A particle in a floor plan of twelve rectangles

· · A · ·
· B C D ·
E F G H I
J · K · L

The columns are 1, 2, 4, 2 and 2 wide, and the rows, from the top, 1, 2, 2 and 4 high. Bound the lowest eigenvalue λ of the continuum −∇² in the lettered region, with ψ = 0 on its walls. Which shared edges matter most to the lower bound?

Bounds are rounded outwards (lower ones down, upper ones up). Gaps and losses come from the printed bounds.

Enlarging the region lowers λ, so the enclosing 11×9 box gives λ ≥ π²(1/121 + 1/81) ≥ 0.2034. Rounding it into a disc of the same area 70 also lowers it (Faber–Krahn), so λ ≥ 2.4048²π/70 ≥ 0.2595. Along a wall-to-wall chord of length ℓ, the kinetic energy is at least π²/ℓ² per unit probability. Summed over the axis-parallel chords through a point, 1/ℓ² is 1/121 + 1/81 = 202/9801 in G; 1/81 + 1/64 = 145/5184 in C; 1/121 + 1/36 = 157/4356 in E and I; 1/121 + 1/16 = 137/1936 in F and H; 1/81 + 1/16 = 97/1296 in A and K; 1/64 + 1/16 = 5/64 in B and D; and no less in J and L. So λ ≥ 202π²/9801 ≥ 0.2034.

The inscribed 4×9 rectangle ACGK gives λ ≤ 97π²/1296 ≤ 0.7387. A better trial state mixes the normalized ground states of two rectangles, each extended by zero: u₁ on ACGK (4×9, level 0.7387) and u₂ on BCDFGH (8×4, level 0.7711). Where they overlap, (∫uᵢuⱼ, ∫∇uᵢ·∇uⱼ) is (0.595, 0.165) for u₁u₂. These are rounded to the safe side, and ψ = 10u₁ + 9u₂ has ∫ψ² ≥ 288.1 and ∫|∇ψ|² ≤ 166.0291, so λ ≤ 0.5763.

Hersch's method gives each shared edge its own number p, and adds p∫ψ² over that edge to the energy on one side and −p∫ψ² on the other, which changes nothing in total. Each rectangle then separates into intervals with these Robin coefficients at their ends (∞ at walls), and λ is at least the lowest rectangle's level. The table gives each interval's two coefficients and its ground state, with rounded constants and coordinates measured within the rectangle, and adds up the exact levels, each rounded down.

rectangle | x ends: ground state | y ends: ground state | level ≥
A | (∞, ∞): sin(πx/4) | (−1.06, ∞): sinh(0.427(1−y)) | 0.616 − 0.183 = 0.433
B | (∞, −0.51): sinh(0.123x) | (−0.15, ∞): sin(0.676(2−y)) | −0.016 + 0.457 = 0.441
C | (0.51, 0.5): cos(0.432x − 0.87) | (−0.07, 1.06): sin(0.496(2−y) + 0.44) | 0.186 + 0.246 = 0.432
D | (−0.5, ∞): (2−x) | (−0.17, ∞): sin(0.659(2−y)) | 0.434
E | (∞, −1.43): sinh(1.19x) | (3.07, ∞): sin(1.36(2−y)) | −1.407 + 1.855 = 0.448
F | (1.43, −0.62): sinh(0.567x + 0.42) | (∞, 0.15): sin(0.871y) | −0.322 + 0.758 = 0.436
G | (0.62, 0.62): cos(0.464x − 0.93) | (0.46, 0.07): cos(0.465y − 0.78) | 0.215 + 0.216 = 0.431
H | (−0.62, 1.05): sinh(0.587(2−x) + 0.63) | (∞, 0.17): sin(0.881y) | −0.346 + 0.775 = 0.429
I | (−1.05, ∞): sinh(1.01(2−x)) | (1.42, ∞): sin(1.22(2−y)) | −1.029 + 1.480 = 0.451
J | (∞, ∞): sin(πx) | (∞, −3.07): sinh(3.07y) | 9.869 − 9.425 = 0.444
K | (∞, ∞): sin(πx/4) | (∞, −0.46): sinh(0.432y) | 0.616 − 0.187 = 0.429
L | (∞, ∞): sin(πx/2) | (∞, −1.42): sinh(1.42y) | 2.467 − 2.017 = 0.450

Hence λ ≥ 0.429, set by H and K. Subdividing tightens this. Each row below uses the optimal p on its grid for the lower bound, and Rayleigh–Ritz with piecewise biquadratic functions for the upper one. Graded parts grow as 1:3:5:… from both ends.

parts per side | numbers p | functions | lower | upper | gap/upper | time
1 | 13 | 27 | 0.432 | 0.481 | 10% | 10 ms
2 equal | 74 | 149 | 0.441 | 0.477 | 7.5% | 20 ms
4 equal | 340 | 681 | 0.454 | 0.473 | 4.0% | 50 ms
8 equal | 1448 | 2897 | 0.4629 | 0.4712 | 1.8% | 0.1 s
8 graded | 1448 | 2897 | 0.4666 | 0.4704 | 0.81% | 0.2 s
16 graded | 5968 | 11937 | 0.4690 | 0.4702 | 0.26% | 0.7 s

The certificate's 0.429 closes 80% of the gap between Faber–Krahn's 0.2595 and the upper bound 0.4702.

The undivided rectangles give 0.4323 with optimal p. Here one edge at a time is held at p = 0, a plain Neumann cut, and the others are re-optimized.

edge | size of its best p | λ ≥ | loss
A–C | 1.06 | 0.3043 | 0.1280
G–K | 0.46 | 0.3294 | 0.1029
F–G | 0.62 | 0.3789 | 0.0534
G–H | 0.61 | 0.3793 | 0.0530
B–C | 0.52 | 0.4011 | 0.0312
C–D | 0.51 | 0.4014 | 0.0309
C–G | 0.07 | 0.4217 | 0.0106
E–F | 1.43 | 0.4250 | 0.0073
H–I | 1.06 | 0.4258 | 0.0065
D–H | 0.16 | 0.4300 | 0.0023
B–F | 0.15 | 0.4305 | 0.0018
I–L | 1.43 | 0.4308 | 0.0015
E–J | 3.07 | 0.4315 | 0.0008

The largest p, 3.07 at E–J, isn't the most needed: its two rectangles hold <0.1% of the best trial state, and those of A–C hold 34%.